Temple's bound for H₆⁵⁺ as a piece of the triangular lattice

Nuclei 1–6, each of charge 1, are fixed in the xy plane at (0,0), (1,1), (2,0), (3,1), (5,1) and (6,2), with x in units of 1.5 and y in units of 1.5√3. An electron in ℝ³, at distances r₁, …, r₆ from them, has H = −½Δ − 1/r₁ − … − 1/r₆ in atomic units. We enclose its ground energy E from a trial function's mean ⟨H⟩ and variance σ².

Bounds are rounded outwards (lower ones down, upper ones up), and gaps come from the printed numbers. Each basis's ⟨H⟩ and Eckart's numerator are rounded up, and ρ and Eckart's denominator down.

The point group is Cs, and no two sites are equivalent. The distances, which the sums use unrounded, are
site | to 1 | to 2 | to 3 | to 4 | to 5 | to 6 | others' charge/distance, summed | ⟨H⟩ in its 1s orbital
1 | 0 | 3 | 3 | 5.20 | 7.94 | 10.4 | 1.08 | −1.57
2 | 3 | 0 | 3 | 3 | 6 | 7.94 | 1.29 | −1.78
3 | 3 | 3 | 0 | 3 | 5.20 | 7.94 | 1.32 | −1.81
4 | 5.20 | 3 | 3 | 0 | 3 | 5.20 | 1.38 | −1.87
5 | 7.94 | 6 | 5.20 | 3 | 0 | 3 | 1.15 | −1.65
6 | 10.4 | 7.94 | 7.94 | 5.20 | 3 | 0 | 0.874 | −1.37

The ground state has no node, so the group leaves it unchanged, and all trial functions below are invariant too. If ρ is at most the next level of that symmetry, then ⟨(H−E)(H−ρ)⟩ ≥ 0, so E ≥ ⟨H⟩ − σ²/(ρ − ⟨H⟩) once ⟨H⟩ < ρ. Birman–Schwinger with N Sturmian shells on each of the 6 sites and a bounded tail certifies these floors under the first three such levels:
N | lowest | second | third | time
2 | −3.58 | −3.57 | −3.56 | 70 ms
4 | −2.28 | −2.15 | −2.10 | 90 ms
6 | −2.08 | −1.90 | −1.80 | 0.3 s
8 | −2.03 | −1.83 | −1.71 | 1.2 s
10 | −2.009 | −1.808 | −1.677 | 3.9 s
So take ρ = −1.81.

As a first trial function u, add up
2e^(−0.8r₁²);
e^(−0.1r₂²) + 7e^(−0.8r₂²);
e^(−0.1r₃²) + 7e^(−0.8r₃²);
2e^(−0.1r₄²) + 10e^(−0.8r₄²);
2e^(−0.8r₅²).
With T = −½Δ and V = T − H, normalized u has ⟨T⟩ = 0.3964, ⟨V⟩ = 2.3000, ‖Tu‖² = 0.630, 2⟨Tu,Vu⟩ = 2.685 and ⟨V²⟩ = 6.085. So ⟨H⟩ is in [−1.9037, −1.9036] and σ² = ‖Hu‖² − ⟨H⟩² ≈ 0.630 − 2.685 + 6.085 − 3.624, from unrounded integrals, is at most 0.408, which gives E ≥ −1.9037 − 0.408/0.0936 ≥ −6.27.

Now give each site Gaussians with exponents 0.02×2.5ʲ, j = 0–31 for s, 1–10 for p, 1–6 for d and 2–4 for f, and keep their combinations of that symmetry; the interval integrals take 40 s. Temple uses the Ritz vector, and Lehmann's bound is Temple's maximized over the basis, which grows in j or in angular momentum, whichever gives the smaller σ². The split is the percentage of σ² within 0.12 of a site, from 0.12 to 1.2, and beyond 1.2 (uncertified).
basis | size | ⟨H⟩ | σ² ≤ | split | Temple | Lehmann | its gap/(−E)
s, j≤3 | 24 | −1.920 | 0.302 | 33/52/15 | −4.67 | −4.51 | 130%
s, j≤6 | 42 | −1.970 | 0.229 | 75/17/8 | −3.41 | −3.20 | 62%
s, j≤10 | 66 | −1.972 | 0.0727 | 57/16/27 | −2.43 | −2.37 | 20%
s, j≤15 | 96 | −1.972 | 0.0360 | 14/32/54 | −2.20 | −2.15 | 8.9%
sp, j≤15 | 216 | −1.9966 | 0.00685 | 59/13/28 | −2.034 | −2.032 | 1.8%
sp, j≤20 | 246 | −1.9966 | 0.00330 | 14/27/59 | −2.015 | −2.013 | 0.82%
spd, j≤20 | 354 | −1.99763 | 0.000716 | 59/18/23 | −2.0015 | −2.0009 | 0.16%
spd, j≤25 | 384 | −1.99763 | 0.000364 | 18/36/46 | −1.9996 | −1.9990 | 0.069%
spdf, j≤25 | 456 | −1.997673 | 0.000105 | 48/25/27 | −1.99824 | −1.99807 | 0.020%
spdf, j≤31 | 492 | −1.997673 | 6.57×10⁻⁵ | 18/40/42 | −1.99803 | −1.99787 | 0.0099%
In the last row Temple's bound is 6.57×10⁻⁵/0.188 ≈ 0.00035 under ⟨H⟩, and beats the Sturmian floor −2.009.

Raising the top exponent from 4.9 to 191 divides σ² by 3.1 and lifts Temple's bound by 0.98, while the unrounded ⟨H⟩ moves by 0.002.

Leaving out some of the 492 functions moves the two unrounded bounds as follows:
left out | ⟨H⟩ rises by | Lehmann falls by
j>10 | 7.4×10⁻⁶ | 0.19
exponents up to 0.05 | 2.9×10⁻⁷ | 7.0×10⁻⁶
p | 0.0011 | 0.020
d | 0.00080 | 0.011
f | 3.7×10⁻⁵ | 0.00087
those on {1} | 0.0019 | 0.0041
those on {2} | 0.014 | 0.029
those on {3} | 0.019 | 0.037
those on {4} | 0.023 | 0.022
those on {5} | 0.00067 | 0.0011
those on {6} | 7.6×10⁻⁶ | 6.2×10⁻⁵

The second level's floor from N = 4, −2.15, is under E itself and can't serve as ρ. With ρ = −1.9 from N = 6, Temple's last gap would be 0.00067 in place of 0.00035. Lehmann's method with two levels under ρ = −1.68 gives E ≥ −1.99779. Its floor for the second level of this symmetry, with the second Ritz value, puts that level in [−1.79229, −1.79207], which is [0.20538, 0.20572] above E. By Eckart's inequality, at most (⟨H⟩ − E)/(ρ − E) ≤ 0.00012/0.187 ≤ 0.00065 of the last Ritz vector's squared norm lies outside the true state. Altogether −1.99779 ≤ E ≤ −1.997673.